A stack of three layers of electrons

Fermions with the Coulomb interaction fill parallel planes, each with density 1/(πr_s²) and a neutralizing background in that plane, with no tunnelling. In Hartree units, we bound the ground-state energy per particle, ε, for d = 15, 50 and 100.

Layer | Height z | Charge | r_s | Flavours | Mass
1 | 0 | −1 | 60 | 6 | 1
2 | d | −1 | 60 | 6 | 1
3 | 3d | −1 | 30 | 2 | 5

Bounds on ε are rounded outwards (lower ones down, upper ones up). Gaps and the trial's gain come from the printed numbers.

A layer with ν flavours has kinetic energy at least t = 1/(ν m r_s²), and its Fermi sea has the exchange energy −8/(3π√ν r_s). From above, each layer is independently a sea, a polarized sea or a crystal (a polarized determinant of Gaussians on a triangular lattice). Let x be its share of the particles.

Layer | Share x | t | Exchange | Best state | Kinetic | Potential
1 | 1/6 | 0.0000463 | −0.00578 | crystal | 0.00106 | −0.01751
2 | 1/6 | 0.0000463 | −0.00578 | crystal | 0.00106 | −0.01751
3 | 4/6 | 0.000111 | −0.0200 | crystal | 0.00117 | −0.03555
So Σxt = 0.00009 and ε ≤ −0.0284.

From below (Onsager, Lieb–Narnhofer), smear each charge of layer i, and its background, over a ball of radius Rᵢ, and let zᵢⱼ be the layers' distances. By Newton's theorem that can only lower repulsion. The smeared energy is positive, once the self-energies 3x/(5R) are added. A sheet's potential is −2πn|z|, so unsmearing the backgrounds costs xᵢ⟨|zᵢⱼ + h − h′| − zᵢⱼ⟩/r_s,j² for each ordered pair of layers, h and h′ being heights in their balls. Within a layer that's 18xR/(35r_s²). For hollow shells 3/5 and 18/35 become 1/2 and 2/3.

d = 15 | 1 | 2 | 3
R | 42 | 36 | 31
R/r_s | 0.70 | 0.60 | 1.0
self-energy | 0.00238 | 0.00278 | 0.01290
own background | 0.00100 | 0.00086 | 0.01181
The overlap 1–2 (42 + 36 > 15) costs 0.00079, 2–3 (36 + 31 > 30) costs 0.00051 and 1–3 (42 + 31 > 45) costs 0.00011. So ε ≥ 0.00009 − 0.01806 − 0.01367 − 0.00141, which certifies −0.0331.

d = 50 | 1 | 2 | 3
R | 56 | 55 | 32
R/r_s | 0.93 | 0.92 | 1.1
self-energy | 0.00179 | 0.00182 | 0.01250
own background | 0.00133 | 0.00131 | 0.01219
The overlap 1–2 (56 + 55 > 50) costs 0.00020. So ε ≥ 0.00009 − 0.01611 − 0.01483 − 0.00020, which certifies −0.0311.

d = 100 | 1 | 2 | 3
R | 64 | 64 | 32
R/r_s | 1.1 | 1.1 | 1.1
self-energy | 0.00156 | 0.00156 | 0.01250
own background | 0.00152 | 0.00152 | 0.01219
The overlap 1–2 costs less than 0.00001. So ε ≥ 0.00009 − 0.01562 − 0.01523 − 0.00001, which certifies −0.0308.

ε ≥ | d = 15 | d = 50 | d = 100
equal shells | −0.0347 (R = 26) | −0.0333 (R = 30) | −0.0333 (R = 30)
unequal shells | −0.0345 | −0.0323 | −0.0320
unequal balls | −0.0331 | −0.0311 | −0.0308
best gap/0.0285, the trial's gain over Σxt | 16% | 9.5% | 8.4%